Whole electrons as constraints: HNCHF as the C–N bond stretches, (8e, 7o)

The model geometry is planar Cs, with these bond lengths in Å: C–N 1.25; C–F 1.34; N–H1 1.02; C–H2 1.09. Angles: F–C–N 125°, H2–C–N 124°, H1–N–C 112°. Dihedral: F–C–N–H1 0°. From there C–N is set to r = 1.25, 2.5, 3.1 and 4 Å, the pieces moving rigidly. At each point H is the Coulomb Hamiltonian of 8 electrons in the 7 active orbitals of a ¹A′ CASSCF/cc-pVDZ solution, with 8 inner orbitals (8 a′) kept full. This finite model is defined by its integrals in double precision, and its lower bounds say nothing about the continuum.

The active orbitals are rotated to diagonalize their Löwdin population on one side of the bond, A (N and H1), assigned to A if that exceeds ½, and made natural within each side. At 4 Å, A has orbitals 1 and 2 of these (Cs labels):
1 (a″): N 2pπ
2 (a′): N 2p
3 (a″): F 2pπ
4 (a′): σ(C–F); F 2p 70%, C 2p 21%
5 (a″): C 2pπ
6 (a′): on C; C 2p 62%, C 2s 30%
7 (a′): σ*(C–F); C 2p 48%, F 2p 20%, non-valence 12%

E(r) is H's lowest singlet eigenvalue, in millihartree (mEh) from −193.005 hartree, and the stretching energy is E(4 Å) − E(1.25 Å). Do the density-matrix lower bounds share out fractions of an electron, and what does it buy to forbid that?

Energy bounds are rounded outwards (lower ones down, upper ones up). The gaps and percentages that follow come from the printed numbers.

⟨H⟩ is linear in the one- and two-electron density matrices (the moments), so its minimum under conditions that every state obeys is a lower bound, here certified in interval arithmetic. The minimizing moments are called the optimum. With annihilators a, occupations n = a†a and their total N, ⟨B†B⟩ ≥ 0 for any linear combination B of monomials aa (D), a†a† (Q) or a†a (G). For aaa (T1) or a†aa (T2), the three-electron terms cancel in ⟨B†B + BB†⟩ ≥ 0. The moments are spin-invariant, and obey the sum rules ⟨X(N − 8)⟩ = ⟨XS_z⟩ = 0 for X = 1 or a†a.

A count K, meaning a sum of occupations with integer coefficients, has integer eigenvalues, so ⟨(K − j)(K − j − 1)⟩ ≥ 0 for every whole j. This cut is linear in the moments. It says that if ⟨K⟩ has the fractional part f, then K's variance is at least f(1 − f), where G only asks for 0.

Full CI gives a numerically exact trial state Ψ, and a stretching energy of 248.125 mEh. Each lower bound below is followed by its gap to the trial energy, as a share of that. N_A counts the active electrons on A, and is listed by its mean and variance (rounded and uncertified). A ! marks a variance that no state could have.
r | E ≤ | N_A in Ψ | E ≥ by DQG | its N_A | E ≥ by DQG+T1+T2 | its N_A
1.25 Å | 0.423 | 2.260, 0.636 | −4.24 (1.9%) | 2.260, 0.622 | 0.227 (0.079%) | 2.260, 0.635
2.5 Å | 236.827 | 2.009, 0.078 | 228.54 (3.3%) | 2.022, 0.080 | 236.104 (0.29%) | 2.014, 0.078
3.1 Å | 246.608 | 1.999, 0.011 | 242.26 (1.8%) | 2.006, 0.014 | 246.459 (0.060%) | 2.000, 0.011
4 Å | 248.548 | 2.000, 0.001 | 245.53 (1.2%) | 2.004, 0.001 ! | 248.480 (0.027%) | 2.000, 0.001
So at 4 Å, DQG shares the charge between the sides as no state or mixture of states could.

At 4 Å, Ψ has the leading weights |1122110⟩ 0.985, |1120112⟩ 0.0087, |1111211⟩ 0.0032, |1120121⟩ 0.00085 (digits are occupations), and the mean occupations 1.00, 1.00, 2.00, 1.98, 1.00, 1.00, 0.02. The DQG optimum has 1.00, 1.00, 1.99, 1.97, 0.99, 1.01, 0.03. A search over coefficients 0 and ±1 now adds, at first one at a time, cuts that are violated by over 0.001 (n with no arrow counts both spins). Each line describes the optimum under the cuts above it, only the first few are shown, and a sum marked ≈ was taken before rounding. From DQG, each line's cut is the best of up to six tried, except an opening one for N_A.

From DQG, where E ≥ 245.53:
K = N_A = n₁ + n₂ has the mean 2.0041 and the variance 0.0013, below 0.0041×0.9959 = 0.0041 (in Ψ, 1.9999 and 0.0005). Imposing ⟨(K − 2)(K − 3)⟩ ≥ 0 gives E ≥ 245.55, with 0.7% of the gap closed.
K = n₁ + n₃ + n₅ has the mean 3.9860 and the variance 0.0052, below 0.9860×0.0140 = 0.0138 (in Ψ, 3.9996 and 0.0008). Imposing ⟨(K − 3)(K − 4)⟩ ≥ 0 gives E ≥ 245.56, with 1.0% of the gap closed so far.
K = n₁↑ + n₂↑ + n₄↓ + n₅↑ + n₆↑ + n₇↓ − n₁↓ − n₄↑ − n₅↓ − n₆↓ − n₇↑ has the mean 0.500 and the variance 0.237, below 0.500×0.500 = 0.250 (in Ψ, 0.500 and 0.262). Imposing ⟨K(K − 1)⟩ ≥ 0 gains next to nothing.
K = n₃↑ + n₄↑ + n₅ + n₆↓ + n₇↑ − n₄↓ − n₇↓ has the mean 2.4944 and the variance 0.2424, below 0.4944×0.5056 = 0.2500 (in Ψ, 2.5020 and 0.2548). Imposing ⟨(K − 2)(K − 3)⟩ ≥ 0 gives E ≥ 245.65, with 4.0% of the gap closed so far.
K = n₁ + n₂ + n₄↑ + n₇↑ − n₇↓ has the mean 2.9885 and the variance 0.0094, below 0.9885×0.0115 = 0.0114 (in Ψ, 2.9880 and 0.0143). Imposing ⟨(K − 2)(K − 3)⟩ ≥ 0 gives E ≥ 245.68, with 5.0% of the gap closed so far.

At 2.5 Å, the orbitals are 1 [N 2pπ, a″], 2 [N 2p, a′], 3 [F 2pπ, a″], 4 [σ(C–F), a′], 5 [on C, a′], 6 [C 2pπ, a″] and 7 [σ*(C–F), a′], with the first 2 on A. Ψ has the leading weights |1122110⟩ 0.897, |1222010⟩ 0.034, |1022210⟩ 0.032, |2022200⟩ 0.0097, and the mean occupations 1.01, 0.99, 2.00, 1.98, 1.01, 0.99, 0.02. The DQG optimum has 1.03, 0.99, 1.99, 1.97, 1.03, 0.96, 0.03.

From DQG, where E ≥ 228.54:
K = n₂ + n₅ has the mean 2.022 and the variance 0.002, below 0.022×0.978 = 0.022 (in Ψ, 2.002 and 0.006). Imposing ⟨(K − 2)(K − 3)⟩ ≥ 0 gives E ≥ 228.73, with 2.3% of the gap closed.
K = n₁ + n₂ + n₅ has the mean 3.043 and the variance 0.030, below 0.043×0.957 = 0.041 (in Ψ, 3.016 and 0.024). Imposing ⟨(K − 3)(K − 4)⟩ ≥ 0 gives E ≥ 228.90, with 4.3% of the gap closed so far.
K = n₁ + n₃↑ + n₆ − n₇↑ has the mean 2.977 and the variance 0.012, below 0.977×0.023 = 0.022 (in Ψ, 2.989 and 0.016). Imposing ⟨(K − 2)(K − 3)⟩ ≥ 0 gives E ≥ 228.94, with 4.8% of the gap closed so far.

The lower bounds after up to 36 such cuts each (at most 12 a round), with the share of each gap that the cut for N_A alone closes, and that all of them close (– if the search found none violated by over 0.001 at the start, or there was no gap):
r | DQG and cuts | N_A alone | all cuts | DQG+T1+T2 and cuts | N_A alone | all cuts
1.25 Å | −4.23 (1.9%) | – | 0.2% | 0.227 (0.079%) | – | –
2.5 Å | 228.98 (3.2%) | – | 5.3% | 236.104 (0.29%) | – | –
3.1 Å | 242.59 (1.6%) | – | 7.6% | 246.459 (0.060%) | – | –
4 Å | 245.76 (1.1%) | 0.7% (E ≥ 245.55) | 7.6% | 248.480 (0.027%) | – | –

At 4 Å, DQG with cuts (9.4 s, the whole search included) is still looser than DQG+T1+T2 without (2.7 s). In this orbital space the stretching energy is at least 245.53 − 0.423 = 245.107 mEh by DQG, and at least 248.480 − 0.423 = 248.057 by DQG+T1+T2.